The scattering parameter of the finite-range potential r(1 − r³)² in the d wave, bounded by its Born series

In the continuum in three dimensions, H = −∇² + g v(r) (ħ = 1, mass ½), with v(r) = r(1 − r³)² for r < 1 and v = 0 beyond. At zero energy and ℓ = 2 the radial function R approaches r² − a/r³. How tightly do N Born terms confine a at g = 250 and g = −70, and what changes with ℓ = 3?

Bounds are rounded outwards (lower ones down, upper ones up), as is the limit on the eigenvalues x, but coefficients in formulas go to the nearest. Percentages, except shares of μ, come from the printed numbers.

Expand R/r² = Σ(−g)ⁿfₙ from the free solution f₀ = 1. Later orders are bounded and solve −fₙ₊₁″ − 6fₙ₊₁′/r = v fₙ with fₙ₊₁′(1) = −5fₙ₊₁(1). Then a = m₀g − m₁g² + m₂g³ − …, with mₙ = fₙ₊₁(1).

v f₀ = r − 2r⁴ + r⁷
f₁ = 1/45 − r³/24 + r⁶/33 − r⁹/126
m₀ = 9/3080 ≈ 0.002922078
v f₁ = r/45 − 31r⁴/360 + 269r⁷/1980 − 611r¹⁰/5544 + 32r¹³/693 − r¹⁶/126
f₂ = 1601/4989600 − r³/1080 + 31r⁶/23760 − 269r⁹/249480 + 611r¹²/1130976 − 8r¹⁵/51975 + r¹⁸/52164
m₁ = 81/3010700 ≈ 0.00002690404
m₂ ≈ 2.882663×10⁻⁷, m₃ ≈ 3.206621×10⁻⁹, m₄ ≈ 3.606361×10⁻¹¹, m₅ ≈ 4.069942×10⁻¹³, m₆ ≈ 4.598255×10⁻¹⁵

These are moments of a positive measure μ on the eigenvalues x of the Birman–Schwinger kernel K = √v (−∇²)⁻¹ √v, and a = ∫ g dμ/(1 + gx). Here Tr K = 1/45 ≈ 0.022222 and Tr K² = 41/277200 ≈ 0.00014791, which exceeds each x², so 0 < x < 1/82. For g > −82, Jensen's inequality for dμ shows that (9g/3080)/(1 + 18g/1955) is below a for repulsion and above it for attraction. For x dμ it gives a ≤ 9g/3080 − (81g²/3010700)/(1 + 99531g/9289280). For (1 − 82x)dμ, whose mean is (m₁ − 82m₂)/(m₀ − 82m₁) ≈ 0.00456208, it gives a ≥ 0.00114385g/(1 + 0.00456208g) + 0.00177823g/(1 + g/82). With m₀m₂ − m₁² ≈ 1.1851×10⁻¹⁰, m₀m₃ − m₁m₂ ≈ 1.6145×10⁻¹² and m₁m₃ − m₂² ≈ 3.1736×10⁻¹⁵, the two-point Gauss rule sharpens the first formula to (9g/3080 + 0.0000129039g²)/(1 + 0.0136232g + 0.0000267795g²). Decimals are shown rounded, while these formulas, the Born sums and the bounds use unrounded ones. The tables use such rules for N moments, fixing nodes at the ends of the range as needed (Radau, Lobatto), and gaps are relative to a as found by direct integration.

At g = 250 the series diverges, its radius being below m₀/m₁ ≈ 108.6:
N | Born sum | lower | upper | gap
1 | 0.7305 | 0.180 | 0.731 | 216%
2 | −0.9510 | 0.221 | 0.316 | 37%
3 | 3.553 | 0.243 | 0.274 | 12%
4 | −8.973 | 0.2528 | 0.2629 | 4.0%
5 | 26.25 | 0.2535 | 0.25514 | 0.64%
6 | −73.12 | 0.254599 | 0.25497 | 0.15%
7 | 207.5 | 0.254612 | 0.2546488 | 0.014%
Direct integration (uncertified) gives 0.2546418, so the upper bound has 82% of the slack at N = 4.

At g = −70 the sector has no bound state, since 70 < 82:
N | Born sum | lower | upper | gap
1 | −0.2045 | −1.398 | −0.204 | 149%
2 | −0.3364 | −1.106 | −0.575 | 66%
3 | −0.4353 | −0.969 | −0.731 | 30%
4 | −0.5122 | −0.902 | −0.7957 | 13%
5 | −0.5729 | −0.826 | −0.80145 | 3.1%
6 | −0.6207 | −0.8054 | −0.802121 | 0.41%
7 | −0.6586 | −0.80231 | −0.8021505 | 0.020%
Direct integration (uncertified) gives −0.8021523, so the four-term sum misses by 36% and the Gauss rule by 0.80%.

With ℓ = 3, R approaches r³ − a/r⁴, R/r³ = Σ(−g)ⁿfₙ, f₀ = 1 and −fₙ₊₁″ − 8fₙ₊₁′/r = v fₙ with fₙ₊₁′(1) = −7fₙ₊₁(1):
v f₀ = r − 2r⁴ + r⁷
f₁ = 1/63 − r³/30 + r⁶/39 − r⁹/144
m₀ = 9/7280 ≈ 0.001236264
v f₁ = r/63 − 41r⁴/630 + 443r⁷/4095 − 857r¹⁰/9360 + 37r¹³/936 − r¹⁶/144
f₂ = 2557/16511040 − r³/1890 + 41r⁶/49140 − 443r⁹/589680 + 857r¹²/2134080 − 37r¹⁵/308880 + r¹⁸/64800
m₁ = 81/13313300 ≈ 6.084141×10⁻⁶
m₂ ≈ 3.732524×10⁻⁸, m₃ ≈ 2.441751×10⁻¹⁰
Now Tr K = 1/63 ≈ 0.015873 and Tr K² = 53/917280 ≈ 0.000057780, so 0 < x < 1/131. For g > −131, 0.000682327g/(1 + 0.00271954g) + 0.000553937g/(1 + g/131) ≤ a ≤ 9g/7280 − (81g²/13313300)/(1 + 0.00613484g). At g = 250 that is 0.1491 ≤ a ≤ 0.1590, around the integrated 0.15320, a gap of 6.5% instead of 12%. The Gauss rule (9g/7280 + 4.04385×10⁻⁶ g²)/(1 + 0.00819242g + 0.0000101261g²) gives a ≥ 0.15262. Numerically, the largest x is 1/147.4 instead of 1/88.46, and its share of μ 62% instead of 75%.